24 strictly correlated electrons in a power-law dot with a dome-shaped core

In the continuous plane, 24 electrons have a density ρ that is the sum of a part ∝ (1 − r²/4) for r < 2, holding 1, and a part ∝ (1 + r²/100)⁻⁴, holding 23. Pairs at distance d repel with w = 1/d. V is the least mean repulsion of any plan, a joint distribution of the 24 positions with density ρ.

Bounds on V are rounded outwards (lower ones down, upper ones up), and percentages come from the printed numbers unless stated otherwise.

A first bound uses only ∫r²ρ = 1·(4/3) + 23·50 = 3454/3. As Σ_{i<j} d² = 24Σ|r_i|² − |Σr_i|², the mean d² of the 276 pairs is at most (2/23)·(3454/3) ≈ 100.1, and since w is falling and convex in d², V is at least 276 times w at that d²: V ≥ 27.5.

Upper bounds. The mean number N(r) within r is 1, 2, … at r = 0.944, 1.38, 1.78, 2.18, 2.56, 2.92, 3.26, 3.59, 3.91, 4.24, 4.58, 4.92, 5.28, 5.66, 6.06, 6.50, 6.98, 7.52, 8.14, 8.90, 9.86, 11.2, 13.6. Cut ρ into 2400 thin annuli of equal weight, deal them into 100 equally likely configurations, optimize each one's angles and rotate it at random. Placing electrons at N(r) = t, 1 + t, 2 + t, … for 0 < t < 1 gives V ≤ 44.924, the zigzag t, 2 − t, 2 + t, 4 − t, 4 + t, … gives 44.876, and annealing the deal gives 44.830 (14 s).

Lower bounds. Suppose w ≥ g = u(r) + u(r′) + Σ_{l≤L} K_l(r, r′) cos lθ at all radii and mutual angles θ, where each kernel K_l is positive semidefinite. Summed over all pairs and self-pairs, its term is a sum of squared multipole moments, which average at least those of ρ (zero for l > 0). So V ≥ 23∫ρu + ½∬ρρK₀ − ½Σ∫ρK_l(r, r). A semidefinite program finds g in 22 radial splines, and interval arithmetic checks it everywhere, lowering it slightly where needed. Gaps to the best plan are relative to its repulsion:
L | unknowns | V ≥ | gap | time | g at r = r′ = 4.9
0 | 253 | 31.083 | 31% | 5 s | 0.102
1 | 506 | 39.448 | 12% | 12 s | 0.144 + 0.063 cos θ
2 | 759 | 42.521 | 5.2% | 14 s | 0.169 + 0.099 cos θ + 0.033 cos 2θ
3 | 1012 | 43.831 | 2.2% | 20 s | 0.185 + 0.124 cos θ + 0.052 cos 2θ + 0.019 cos 3θ
4 | 1265 | 44.404 | 0.95% | 28 s | 0.198 + 0.144 cos θ + 0.069 cos 2θ + 0.031 cos 3θ + 0.011 cos 4θ
6 | 1771 | 44.752 | 0.17% | 50 s | 0.211 + 0.166 cos θ + 0.087 cos 2θ + 0.046 cos 3θ + 0.023 cos 4θ + 0.010 cos 5θ + 0.003 cos 6θ
8 | 2277 | 44.788 | 0.094% | 56 s | 0.216 + 0.174 cos θ + 0.094 cos 2θ + 0.052 cos 3θ + 0.028 cos 4θ + 0.014 cos 5θ + 0.006 cos 6θ + 0.002 cos 7θ
12 | 3289 | 44.790 | 0.089% | 110 s | 0.215 + 0.173 cos θ + 0.093 cos 2θ + 0.052 cos 3θ + 0.027 cos 4θ + 0.013 cos 5θ + 0.006 cos 6θ + 0.002 cos 7θ
Terms of g under 0.0005 in size are left out.

So 44.790 ≤ V ≤ 44.830. What follows is uncertified. In the best plan, multipole fluctuations account for 4% of the unrounded gap (l = 1), 4% (l = 2), 4% (l = 3), 2% (l = 4), 2% (l = 5), 3% (l = 6) and 2% (l = 7). The rest is any other l, w − g on the plan's pairs, and discretization.

The bound's derivative approximates the Kantorovich potential v = δV/δρ; a trap −v would balance the repulsion. The last three columns are averages over the best plan, for an electron at r and for the count within r:
r | N(r) | ρ | v − v(20) | r² × outward force | distance to nearest neighbour | count's variance
0.41 | 0.20 | 0.37 | 5.08 | 0.03 | 1.8 | 0.2
0.72 | 0.60 | 0.35 | 5.00 | 0.16 | 1.8 | 0.2
1.8 | 3.06 | 0.22 | 4.51 | 1.70 | 1.9 | 0.1
2.8 | 5.66 | 0.16 | 3.97 | 4.23 | 2.1 | 0.2
3.7 | 8.35 | 0.13 | 3.50 | 7.10 | 2.4 | 0.6
4.5 | 10.77 | 0.11 | 3.09 | 9.96 | 2.8 | 0.6
5.4 | 13.33 | 0.079 | 2.67 | 13.13 | 3.0 | 0.4
6.4 | 15.79 | 0.056 | 2.24 | 16.30 | 3.4 | 0.7
7.7 | 18.31 | 0.034 | 1.77 | 19.34 | 4.1 | 0.3
9.7 | 20.85 | 0.015 | 1.22 | 21.77 | 5.1 | 0.7
15 | 23.33 | 0.0020 | 0.391 | 23.45 | 8.9 | 0.3
20 | 23.82 | 0.00035 | 0 | 23.23 | 13 | 0.1

How closely the rounded series for g follow w at r = r′ = 4.9 (rounded and not yet lowered, they can slightly exceed it):
θ | w | L = 1 | L = 2 | L = 4 | L = 12
15° | 0.782 | 0.205 | 0.293 | 0.424 | 0.516
30° | 0.394 | 0.199 | 0.271 | 0.352 | 0.379
45° | 0.267 | 0.189 | 0.239 | 0.267 | 0.266
60° | 0.204 | 0.176 | 0.202 | 0.199 | 0.203
75° | 0.168 | 0.160 | 0.166 | 0.159 | 0.167
90° | 0.144 | 0.144 | 0.136 | 0.140 | 0.143
105° | 0.129 | 0.128 | 0.115 | 0.128 | 0.129
120° | 0.118 | 0.113 | 0.103 | 0.117 | 0.119
150° | 0.106 | 0.089 | 0.100 | 0.102 | 0.105
180° | 0.102 | 0.081 | 0.103 | 0.103 | 0.101

Each program's dual is a relaxed pair distribution. In any plan 24 + 2⟨Σ_{i<j} cos lθ⟩ is a mean square, but these distributions need to keep it nonnegative only for l ≤ L:
l | L = 1 | L = 2 | L = 4 | L = 12 | plan
1 | 0.4 | 0.2 | 0.2 | 0.1 | 0.2
2 | −515 | 2.2 | 1.3 | 1.2 | 0.6
3 | 92 | −489 | 1.8 | 2.1 | 2.8
4 | 538 | 115 | 7 | 3 | 7
5 | −83 | 60 | −375 | 11 | 6
6 | −451 | 483 | 149 | 3 | 7